Moment hierarchy for the transverse-field Ising ferromagnet on a bond-depleted dice lattice, J = (−1, −0.4, −0.2, −1), h = 1

Spins 1/2 with Pauli matrices X, Y, Z sit on an infinite dice lattice with 1/9 of its bonds removed. Its 2D cell has nine sites (A1, A2, B, C1 to C4, D1, D2), and C3(0,1) is C3 shifted by (0,1) cells. Each cell's 16 bonds form four symmetry classes:
class 1, J₁ = −1: A1–C1, A1–C2, A2–C3(0,1), A2–C4 (making three-site paths)
class 2, J₂ = −0.4: A1–C3, A1–C4(−1,0), A2–C1(0,1), A2–C2(1,0) (making three-site paths)
class 3, J₃ = −0.2: B–C1, B–C2(1,−1), B–C3(1,0), B–C4 (making four-arm stars)
class 4, J₄ = −1: A1–D1, A1–D2, A2–D1, A2–D2 (making squares)
H = Σ J ZᵢZⱼ − h Σ Xᵢ counts each bond once, with h = 1. Bound the ground-state energy per site, e.

Bounds and proved ranges are rounded outwards (lower ends down, upper ends up). Gaps and percentages come from the printed numbers.

Let z₁, z₂, z₃, z₄ be the means of ⟨ZZ⟩ over each class and x(A), x(B), x(C), x(D) those of ⟨X⟩ over each letter's sites. Then e = −(4/9)z₁ − (8/45)z₂ − (4/45)z₃ − (4/9)z₄ − (2/9)x(A) − (1/9)x(B) − (4/9)x(C) − (2/9)x(D). Squares give a first bound. Products are symmetrized, so that anticommuting strings cancel, and a string outside H is bounded by ±1.
Call A1 site 0 and C1, C2, C3, C4(−1,0), D1, D2 sites 1 to 6, with T₁ = Z₀Z₁+Z₀Z₂, T₂ = Z₀Z₃+Z₀Z₄, T₃ = Z₀Z₅+Z₀Z₆ and T₄ = X₀. For V = −1.6 + 0.1 T₁ + 0.1 T₂ + 0.4 T₃ + T₄,
  0 ≤ V² = 2.56 − 0.32 T₁ − 0.32 T₂ − 1.28 T₃ − 3.2 T₄ + 0.01 T₁² + 0.02 T₁T₂ + 0.08 T₁T₃ + 0.2 T₁T₄ + 0.01 T₂² + 0.08 T₂T₃ + 0.2 T₂T₄ + 0.16 T₃² + 0.8 T₃T₄ + T₄².
On average T₁ = 2z₁, T₂ = 2z₂, T₃ = 2z₄, T₄ = x(A), T₁² ≤ 4, T₁T₂ ≤ 4, T₁T₃ ≤ 4, T₁T₄ = 0, T₂² ≤ 4, T₂T₃ ≤ 4, T₂T₄ = 0, T₃² ≤ 4, T₃T₄ = 0 and T₄² = 1, so −0.64 z₁ − 0.64 z₂ − 2.56 z₄ − 3.2 x(A) ≥ −5.
Call B site 0 and C1, C4, C3(1,0), C2(1,−1) sites 1 to 4, with T₁ = Z₀Z₁+Z₀Z₂+Z₀Z₃+Z₀Z₄ and T₂ = X₀. For V = −1.3 + 0.2 T₁ + T₂,
  0 ≤ V² = 1.69 − 0.52 T₁ − 2.6 T₂ + 0.04 T₁² + 0.4 T₁T₂ + T₂².
On average T₁ = 4z₃, T₂ = x(B), T₁² ≤ 16, T₁T₂ = 0 and T₂² = 1, so −2.08 z₃ − 2.6 x(B) ≥ −3.33.
Call C1 site 0 and A1, A2(0,−1), B sites 1 to 3, with T₁ = Z₀Z₁, T₂ = Z₀Z₂, T₃ = Z₀Z₃ and T₄ = X₀. For V = −1.6 + 0.9 T₁ + 0.3 T₂ + T₄,
  0 ≤ V² = 2.56 − 2.88 T₁ − 0.96 T₂ − 3.2 T₄ + 0.81 T₁² + 0.54 T₁T₂ + 1.8 T₁T₄ + 0.09 T₂² + 0.6 T₂T₄ + T₄².
On average T₁ = z₁, T₂ = z₂, T₄ = x(C), T₁² = 1, T₁T₂ ≤ 1, T₁T₄ = 0, T₂² = 1, T₂T₄ = 0 and T₄² = 1, so −2.88 z₁ − 0.96 z₂ − 3.2 x(C) ≥ −5.
Call D1 site 0 and A1, A2 sites 1 to 2, with T₁ = Z₀Z₁+Z₀Z₂ and T₂ = X₀. For V = −1.6 + 0.6 T₁ + T₂,
  0 ≤ V² = 2.56 − 1.92 T₁ − 3.2 T₂ + 0.36 T₁² + 1.2 T₁T₂ + T₂².
On average T₁ = 2z₄, T₂ = x(D), T₁² ≤ 4, T₁T₂ = 0 and T₂² = 1, so −3.84 z₄ − 3.2 x(D) ≥ −5.
Multiplying by 5/72, 0.04274, 5/36 and 5/72 and adding gives e ≥ −1.53122 + R, with the remainder R = 0.00002 z₃ + 0.00002 x(B) (rounded away from zero). Since z₃ ≥ −1 and x(B) ≥ −1, R ≥ −0.00004. So e ≥ −1.5313.

Any state bounds e from above. These repeat a unit along the given cell vectors, perhaps with commuting or disjoint gates on top, so that interval arithmetic can evaluate them on the infinite lattice.
optimized unit | repeated by | e ≤
nine unentangled spins | (1,0) (0,1) | −1.4212
nine spins with 16 commuting gates exp(−iθSᶻSᶻ), one a bond, in local axes | (1,0) (0,1) | −1.4237
one 9-site cluster | (1,0) (0,1) | −1.4233
one 9-site cluster joined by two 4-site gates | (1,0) (0,1) | −1.4237

The matrix ⟨P†Q⟩ over any list of operators is positive semidefinite in every state. A ground state averaged over symmetries keeps its energy, so entries can be equated under translations and 4 point operations, and many vanish or coincide by spin symmetries and time reversal. Optimizing over the remaining entries, or moments, is a semidefinite program, whose dual certificate is verified in interval arithmetic. Lists are centred on A1, B, C1 and D1, with 1 included, and reach is the sum of an operator's sites' distances from the centre, in bonds. For example, with A1, C1, C3, D1 as sites 0 to 3, the matrix's real part includes
P \ Q | Z₀ | Z₁ | Z₂ | Z₃ | iY₀
Z₀ | 1 | z₁ | z₂ | z₄ | x(A)
Z₁ | z₁ | 1 | ⟨Z₁Z₂⟩ | ⟨Z₁Z₃⟩ | 0
Z₂ | z₂ | ⟨Z₁Z₂⟩ | 1 | ⟨Z₂Z₃⟩ | 0
Z₃ | z₄ | ⟨Z₁Z₃⟩ | ⟨Z₂Z₃⟩ | 1 | 0
iY₀ | x(A) | 0 | 0 | 0 | 1

rung | operators added (how many at each centre) | moments | e ≥ | relative gap to −1.4237 | seconds
1 | X, Y, Z to reach 1 (21+15+12+9); H's own bond strings to reach 1 (6+4+3+2) | 86 | −1.4610 | 2.6% | <0.1
2 | X, Y, Z to reach 2 (39+33+45+36); H's own bond strings to reach 5 (36+40+32+28) | 629 | −1.4433 | 1.4% | 0.2
3 | other Pauli strings on bonds to reach 1 (48+32+24+16) | 1248 | −1.4290 | 0.37% | 0.6
4 | X, Y, Z to reach 3 (87+93+72+60); other Pauli strings on bonds to reach 3 (128+96+128+96) | 3860 | −1.4259 | 0.15% | 8

Starting from rung 3's −1.4290, each group of operators is either dropped or extended by one shell, and the extensions' gains were used to choose rung 4:
operators | e ≥ if dropped | next reach (how many) | moments | e ≥ if extended
X, Y, Z | −1.4370 | 3 (87+93+72+60) | 1917 | −1.4272
H's own bond strings | −1.4301 | 7 (60+64+64+52) | 1816 | −1.4288
other Pauli strings on bonds | −1.4433 | 3 (128+96+128+96) | 3113 | −1.4263
Dropping other Pauli strings on bonds costs most, 0.0143 or 270% of that rung's gap. Of the extensions that were run, that of other Pauli strings on bonds gains most, 0.0027 or 51% of that rung's gap.

Rung 4 raises the −1.5313 worked out above to −1.4259, with a separate certificate that isn't printed. So −1.4259 ≤ e ≤ −1.4237, which is 0.0025 to 0.0047 below the unentangled state's −1.4212. Quantum Monte Carlo on 900 sites at temperature 1/10 gives an uncertified −1.4240 ± 0.0003. Minimizing and maximizing a mean under rung 3 and e ≤ −1.4237 bounds it too.
symmetry-averaged mean | rung 4, uncertified | best trial state | proved range
z₁ | 0.792 | 0.798 | 0.709 to 0.854
z₂ | 0.784 | 0.793 | 0.689 to 0.850
z₃ | 0.458 | 0.459 | not run
z₄ | 0.852 | 0.857 | not run
x(A) | 0.271 | 0.254 | not run
x(B) | 0.839 | 0.838 | not run
x(C) | 0.577 | 0.570 | not run
x(D) | 0.473 | 0.465 | 0.350 to 0.606
ZZ on A1–A2 (2 steps) | 0.924 | not run | 0.816 to 0.970
ZZ on A1–B (2 steps) | 0.517 | not run | 0.266 to 0.726
ZZ on A1–C4 (3 steps) | 0.783 | not run | 0.672 to 0.854
ZZ on A1–D1(−1,0) (3 steps) | 0.843 | not run | not run
ZZ on A1–A1(1,0) (4 steps) | 0.920 | not run | not run

At other values of h, rung 3 and a state with commuting gates, its repeating unit and angles chosen afresh for each row, give these bounds, beside some of the rung's uncertified means:
h | e ≥ | e ≤ | relative gap | x(A) | x(B) | x(C) | x(D) | ZZ on A1–A2
0.25 | −1.1735 | −1.1733 | 0.017% | 0.05 | 0.30 | 0.16 | 0.12 | 1.00
0.5 | −1.2263 | −1.2259 | 0.033% | 0.12 | 0.55 | 0.31 | 0.25 | 0.99
0.75 | −1.3122 | −1.3105 | 0.13% | 0.19 | 0.73 | 0.45 | 0.37 | 0.96
1.25 | −1.5737 | −1.5624 | 0.72% | 0.41 | 0.91 | 0.69 | 0.59 | 0.83
1.5 | −1.7443 | −1.7246 | 1.1% | 0.54 | 0.95 | 0.79 | 0.70 | 0.71
2 | −2.1507 | −2.1193 | 1.5% | 0.77 | 0.99 | 0.91 | 0.86 | 0.39